Weighted clusters for the spin-1 Heisenberg model on the hyperoctagon lattice

Spins 1 sit on the infinite hyperoctagon lattice (the cubic three-coordinated net (10,3)-a). Its 3D cell has four sites (A1 to A4), and A3(0,1,0) is A3 shifted by (0,1,0) cells. Each cell's six bonds are equivalent, with J = 1: A1–A2, A1–A3(0,1,0), A1–A4(0,0,−1), A2–A3, A2–A4, A3–A4(1,0,0).
H = Σ J Sᵢ·Sⱼ counts each bond once, with ħ = 1. Bound the ground-state energy per site, e.

Bounds are rounded outwards (lower ones down, upper ones up), and a tiny safety margin can shift even round values. Unless stated otherwise, gaps and percentages come from the printed numbers.

Let c be the mean of ⟨S·S⟩ over the bonds. Then e = 1.5 c. Adding angular momenta shows 3c ≥ −4 on a three-arm star (A1, A2, A3(0,1,0), A4(0,0,−1)). Multiplying by 0.5 gives e ≥ −2.0000.

Any state bounds e from above. These repeat a unit along the given cell vectors, perhaps with commuting or disjoint gates on top, so that interval arithmetic can evaluate them on the infinite lattice.
optimized unit | repeated by | e ≤
eight unentangled spins | (1,1,0) (1,0,1) (0,1,1) | −1.5 + 10⁻⁶
eight spins with 12 commuting gates exp(−iθSᶻSᶻ), one a bond, in local axes | (1,1,0) (1,0,1) (0,1,1) | −1.7696
one 9-site and one 7-site cluster | (1,1,2) (1,−1,0) (0,1,−1) | −1.6787
one 8-site cluster joined by two 3-site and one 2-site gate | (1,1,0) (1,0,1) (0,1,1) | −1.8131

For Anderson's cluster bound, spread one cell's total coupling, 6 for c, over the matching terms in a cluster, to make an operator W. Averaged over its symmetry copies, ⟨W⟩ = 4e in the ground state, so e ≥ λ/4 for its lowest eigenvalue λ. The weights can be tuned, and other terms added with weights that cancel over equivalent places, since neither changes that average. These are six of 16 clusters tried with tuned weights, each the best trade-off of bound and simplicity in its size range, except V, picked as a weaker contrast:
I, A1 with its three neighbours: A1, A2, A3(0,1,0), A4(0,0,−1)
II, A1 with two of its three neighbours and two further sites: A1, A3(0,1,0), A4(0,0,−1), A3(−1,0,−1), A4(1,1,0)
III, A1 with two of its three neighbours and four further sites: A1, A3(0,1,0), A4(0,0,−1), A2(0,1,0), A2(0,0,−1), A3(−1,0,−1), A4(1,1,0)
IV, A1 with its three neighbours and four further sites: A1, A2, A3(0,1,0), A4(0,0,−1), A2(0,1,0), A2(0,0,−1), A3(−1,0,−1), A4(1,1,0)
V, a bond with its four neighbours and two further sites: A1, A2, A3, A4, A3(0,1,0), A4(0,0,−1), A3(−1,0,−1), A4(1,1,0)
VI, A1 with its three neighbours and six further sites: A1, A2, A3(0,1,0), A4(0,0,−1), A3, A4, A2(0,1,0), A2(0,0,−1), A3(−1,0,−1), A4(1,1,0)

The table has certified lower bounds on e, with the number of free weights in brackets. The gap is from a row's best bound to the best trial state's energy, relative to that energy's magnitude, 1.8131.
cluster | sites | bonds | equal weights | tuned weights | added pair terms | added four-site terms | gap | seconds
I | 4 | 3 | −2.0001 | none free | none free | none free | 10% | <0.1
II | 5 | 4 | −2.1864 | −2.1549 (1) | −2.1544 (4) | none free | 19% | 0.1
III | 7 | 6 | −1.9724 | −1.9625 (2) | −1.9020 (10) | −1.9020 (12) | 4.9% | 0.3
IV | 8 | 7 | −1.9892 | −1.9396 (3) | −1.8849 (18) | −1.8820 (46) | 3.8% | 5
V | 8 | 7 | −2.0495 | −1.9549 (3) | −1.9199 (18) | −1.9180 (46) | 5.8% | 7
VI | 10 | 9 | −1.9509 | −1.9054 (1) | −1.8805 (6) | not run | 3.7% | 20
On VI, tuned weights close 33% of the gap from −1.9509 and added pair terms 18%. The 4 sites of I beat the 5 of II by 0.1543.

Number the sites of VI from 1 to 10. Each row's terms share its weight evenly.
for | terms | equal weight | mean in a ground state of that W | tuned weight
c | 1–2, 1–3, 1–4 | 2 | −1.120 | 3.5
c | 2–5, 2–6, 3–7, 3–10, 4–8, 4–9 | 4 | −1.391 | 2.5
Equal weights let c be −1.391 on 2–5 but −1.120 on the equivalent 1–2. Tuning gives these two terms the weights 0.42 and 1.2, and both means become −1.270 in a mixture of the tuned W's lowest states. For total Sᶻ = 2, 3, 4, 5, 6, W's lowest levels are −7.6216, −7.6216, −7.6216, −6.6198, −5.4482, and no other sector goes below the least of them. With these rounded weights, interval Cholesky factorization proves W ≥ −7.6216, so e ≥ −1.9054.

That optimum still tells apart operators that the lattice makes equivalent. Added terms equalize the sets (a) and (b) in turn, each the best of up to four tried, using four of the five further free weights.
set | added terms | mean just before its turn | weight
(a) | S·S on 1–5, 1–6, 1–7, 1–8, 1–9, 1–10 | 0.854 | −0.4
(a) | S·S on 2–3, 2–4, 3–4 | 0.865 | −0.4
(a) | S·S on 5–6, 7–10, 8–9 | 1.000 | 0.8
(b) | (S·S)² on 1–5, 1–6, 1–7, 1–8, 1–9, 1–10 | 1.007 | 0.2
(b) | (S·S)² on 2–3, 2–4, 3–4 | 1.007 | 0.1
(b) | (S·S)² on 5–6, 7–10, 8–9 | 1.000 | −0.3
The two earlier weights are now 3.1, 2.9. With this rounding, W ≥ −7.5249, so e ≥ −1.8813, a gain of 0.0241. With unrounded weights, the two steps bring 98% and 2% of the gain. The table's −1.8805 comes from a separate certificate, with all six free weights tuned to seven decimals.

The best lower bound is the table's entry for VI with added pair terms, whose certificate isn't printed. So −1.8805 ≤ e ≤ −1.8131, which is 0.3131 to 0.3805 below the unentangled state's −1.5. Quantum Monte Carlo on 864 sites at temperature 1/20 gives an uncertified −1.8227 ± 0.0003, 86% of the way from the lower bound to the upper.